Bounds on the spin states of a dimer of e_g ions with six electrons

The cluster has four orbitals and six electrons, with model parameters in eV:
- ion A: orbitals z² and x²−y² at ε = 0; U = 2, J = 0.3
- ion B: orbitals z² and x²−y² at ε = −1; U = 2, J = 0.3
Each atom has Σ εᵢnᵢ + U Σ nᵢ↑nᵢ↓, plus Kanamori's (U − 5J/2)nᵢnⱼ − 2J Sᵢ·Sⱼ + J(c†ᵢ↑c†ᵢ↓cⱼ↓cⱼ↑ + h.c.) for each pair of its orbitals. The hopping −t Σσ (c†ᵢσ cⱼσ + h.c.) has t = 1 for A(z²)–B(z²).

E(S) is this finite model's lowest energy with total spin S, measured from 6 eV, the rounded minimum without hopping. Which spin is lowest, and how much of the Hilbert space does a proof need?

Bounds are rounded outwards (lower ones down, upper ones up). Unless stated otherwise, differences and percentages come from the printed numbers, and those marked ≤ are rounded up.

Write n(s) for an atom with n electrons and spin s. The atomic multiplets used below are
- A: 2(1) at 1.1; 2(0) at 1.7 and 2.3; 3(1/2) at 4.5; 4(0) at 9
- B: 2(0) at −0.3 and 0.3; 3(1/2) at 1.5; 4(0) at 5

Sort the states of spin S into classes by the multiplet on each atom. If a state's parts have lengths xₖ, then ⟨H⟩ ≥ Σ fₖxₖ² − 2Σ τₖₗxₖxₗ, where fₖ is class k's atomic energy and τₖₗ, for l < k, is the norm of the hopping between two classes. So this comparison matrix's lowest eigenvalue bounds E(S) from below. H also conserves the parity of the electron count in each of {A(z²), B(z²)}, A(x²−y²) and B(x²−y²), so each parity sector can have its own matrix, and E(S) is at least the least of their bounds. Numerically a lowest state lies in (even, even, even) for S = 0 and (odd, odd, even) for S = 1. There the matrix has five classes for S = 0 and two classes for S = 1.

class | A B | f | τ to earlier rows, S = 0 | τ to earlier rows, S = 1 | x² at the bound, S = 0 | true weight
1 | 3(1/2) 3(1/2) | 0 | – | – | 0.670 | 0.670
2 | 2(1) 4(0) | 0.1 | no such state | 1.00 to 1 | – | –
3 | 2(0) 4(0) | 0.7 | 1.00 to 1 | no such state | 0.162 | 0.162
4 | 2(0) 4(0) | 1.3 | 1.00 to 1 | no such state | 0.096 | 0.096
5 | 4(0) 2(0) | 2.7 | 1.00 to 1 | no such state | 0.041 | 0.041
6 | 4(0) 2(0) | 3.3 | 1.00 to 1 | no such state | 0.031 | 0.031

With their entries unrounded, the matrices' lowest eigenvalues are at least −1.3347 and −0.9513. Next, keep all states below a cut in f. Alone they give an upper bound. Keeping their coupling to the rest, whose own block is replaced by floors from its comparison matrix, gives a lower bound. For S = 0 the cuts keep 6 and 9 of 10 states. The last row is a verified diagonalization, and the others took 0.04 s in all.

method | E(0) | E(1)
classes by charge alone | ≥ −1.426 | ≥ −1.126
classes by multiplet | ≥ −1.335 | ≥ −1.126
classes by multiplet and parity | ≥ −1.335 | ≥ −0.952
cut at 1 eV | [−1.335, −0.709] | [−0.952, −0.951]
cut at 3 eV | [−1.335, −1.188] | [−0.952, −0.951]
all states | [−1.3347, −1.3346] | [−0.9513, −0.9512]

For S = 0 the multiplet bound in the sector shown is tight to 10⁻⁶ eV before rounding. The ground state is a singlet, and the triplet is 383.3 to 383.5 meV higher. Given its upper bound, the rows down to classes by charge alone already exclude the other spin shown.

With every hopping scaled, the bound by multiplet and parity and a numerical eigenvector give these brackets.

factor | E(0) | E(1) | width/|E(0)|
0.25 | [−0.15592, −0.15591] | [−0.20496, −0.20495] | ≤0.01%
0.5 | [−0.49315, −0.49314] | [−0.45250, −0.45249] | ≤0.01%
1.5 | [−2.25404, −2.25403] | [−1.45084, −1.45083] | ≤0.01%
2 | [−3.20473, −3.20472] | [−1.95063, −1.95062] | ≤0.01%